Traces of powers of H for five Pauli strings on two qubits

Each site has a spin ½ with Pauli matrices X, Y, Z, and a string is a product of these. From symmetries and four moments of the spectrum, bound the lowest eigenvalue E₀ of
  (a) H = X₂ − 4X₁X₂ − 2Z₁X₂ + 2Z₁Z₂ + 4X₁Y₂
  (b) H = −3X₂ − 4X₁X₂ + Z₁X₂ − 2Z₁Z₂ + 4X₁Y₂
  (c) H = −2X₂ + X₁X₂ + Z₁X₂ + 2Z₁Z₂ − X₁Y₂

Bounds are rounded outwards (lower ones down, upper ones up). Percentages come from the rounded numbers as printed.

(a) Let τ be the trace divided by 4, which picks out the constant term. Then τ(H) = 0 and τ(H²) = 1 + 16 + 4 + 4 + 16 = 41. The commuting pairs give
  2(X₂)(−4X₁X₂) = −8X₁
  2(X₂)(−2Z₁X₂) = −4Z₁
  2(−4X₁X₂)(2Z₁Z₂) = 16Y₁Y₂
  2(−2Z₁X₂)(4X₁Y₂) = 16Y₁Z₂
  2(2Z₁Z₂)(4X₁Y₂) = 16Y₁X₂
so H² = 41 − 8X₁ − 4Z₁ + 16Y₁Y₂ + 16Y₁Z₂ + 16Y₁X₂. Pairing equal strings, τ(H³) = 0 and τ(H⁴) = 41² + 8² + 4² + 16² + 16² + 16² = 2529.

By Samuelson's inequality, a value taken by a fraction w of a list is within √(variance·(1/w − 1)) of its mean. With w = 1/4, E₀ ≥ −√(41·3) = −√123 ≥ −11.0906.

The same inequality holds for the spectrum of (H − 3)². For (H − a)², the mean is τ(H²) + a² and the variance is τ(H⁴) − τ(H²)² − 4aτ(H³) + 4a²τ(H²). Here the mean is 41 + 9 = 50 and the variance is 2529 − 1681 + 1476 = 2324. So (E₀ − 3)² ≤ 50 + √(2324·3) = 50 + 2√1743, and E₀ ≥ −8.5542.

The best mixed state proportional to (H − b)² has as its energy the lower root of τ(H²)x² − τ(H³)x − τ(H²)². From 41x² − 1681 = 0, E₀ ≤ −√41 ≤ −6.4031. To do better, take the state (unnormalized, with Z = 1 on ↑):
  (1 + 2i)|↑↑⟩ + (−4 + 5i)|↑↓⟩ − 7|↓↑⟩ + 3|↓↓⟩ on sites 1 and 2, with ⟨X₂⟩ = −15/52, ⟨X₁X₂⟩ = 31/52, ⟨X₁Y₂⟩ = −41/52, ⟨Z₁X₂⟩ = 27/52, ⟨Z₁Z₂⟩ = −19/26
This gives ⟨H⟩ = −15/52 − 4·(31/52) − 2·(27/52) + 2·(−19/26) + 4·(−41/52) = −433/52 ≤ −8.3269.

Hence −8.5542 ≤ E₀ ≤ −8.3269, a gap of 2.7% of the trial energy's depth below the spectrum's mean (at 0). Numerically (uncertified) E₀ ≈ −8.3738, so the lower bound has 79% of the slack.

(b) Here τ(H²) = 9 + 16 + 1 + 4 + 16 = 46. The commuting pairs give
  2(−3X₂)(−4X₁X₂) = 24X₁
  2(−3X₂)(Z₁X₂) = −6Z₁
  2(−4X₁X₂)(−2Z₁Z₂) = −16Y₁Y₂
  2(Z₁X₂)(4X₁Y₂) = −8Y₁Z₂
  2(−2Z₁Z₂)(4X₁Y₂) = −16Y₁X₂
so H² = 46 + 24X₁ − 6Z₁ − 16Y₁Y₂ − 8Y₁Z₂ − 16Y₁X₂. Pairing equal strings, τ(H³) = 0 and τ(H⁴) = 46² + 24² + 6² + 16² + 8² + 16² = 3304.

With w = 1/4, E₀ ≥ −√(46·3) = −√138 ≥ −11.7474.

The same inequality holds for the spectrum of (H − 3)². Here the mean is 46 + 9 = 55 and the variance is 3304 − 2116 + 1656 = 2844. So (E₀ − 3)² ≤ 55 + √(2844·3) = 55 + 6√237, and E₀ ≥ −9.1396.

From 46x² − 2116 = 0, E₀ ≤ −√46 ≤ −6.7823. To do better, take the state:
  (4 + 3i)|↑↑⟩ + 2|↑↓⟩ + (3 + i)|↓↑⟩ + 6|↓↓⟩ on sites 1 and 2, with ⟨X₂⟩ = 52/75, ⟨X₁X₂⟩ = 4/5, ⟨X₁Y₂⟩ = −8/15, ⟨Z₁X₂⟩ = −4/15, ⟨Z₁Z₂⟩ = 47/75
This gives ⟨H⟩ = −3·(52/75) − 4·(4/5) − 4/15 − 2·(47/75) + 4·(−8/15) = −134/15 ≤ −8.9333.

Hence −9.1396 ≤ E₀ ≤ −8.9333, a gap of 2.3% of the trial energy's depth below the spectrum's mean (at 0). Numerically E₀ ≈ −8.9704, so the lower bound has 82% of the slack.

(c) Here τ(H²) = 4 + 1 + 1 + 4 + 1 = 11. The commuting pairs give
  2(−2X₂)(X₁X₂) = −4X₁
  2(−2X₂)(Z₁X₂) = −4Z₁
  2(X₁X₂)(2Z₁Z₂) = −4Y₁Y₂
  2(Z₁X₂)(−X₁Y₂) = 2Y₁Z₂
  2(2Z₁Z₂)(−X₁Y₂) = −4Y₁X₂
so H² = 11 − 4X₁ − 4Z₁ − 4Y₁Y₂ + 2Y₁Z₂ − 4Y₁X₂. Pairing equal strings, τ(H³) = 0 and τ(H⁴) = 11² + 4² + 4² + 4² + 2² + 4² = 189.

With w = 1/4, E₀ ≥ −√(11·3) = −√33 ≥ −5.7446.

The same inequality holds for the spectrum of (H − 3/2)². Here the mean is 11 + 9/4 = 53/4 and the variance is 189 − 121 + 99 = 167. So (E₀ − 3/2)² ≤ 53/4 + √(167·3) = 53/4 + √501, and E₀ ≥ −4.4694.

From 11x² − 121 = 0, E₀ ≤ −√11 ≤ −3.3166. To do better, take the state:
  |↑↑⟩ + (3 − 2i)|↑↓⟩ − 6|↓↑⟩ − 3|↓↓⟩ on sites 1 and 2, with ⟨X₂⟩ = 42/59, ⟨X₁X₂⟩ = −42/59, ⟨X₁Y₂⟩ = 24/59, ⟨Z₁X₂⟩ = −30/59, ⟨Z₁Z₂⟩ = −39/59
This gives ⟨H⟩ = −2·(42/59) − 42/59 − 30/59 + 2·(−39/59) − 24/59 = −258/59 ≤ −4.3728.

Hence −4.4694 ≤ E₀ ≤ −4.3728, a gap of 2.2% of the trial energy's depth below the spectrum's mean (at 0). Numerically E₀ ≈ −4.3871, so the lower bound has 85% of the slack.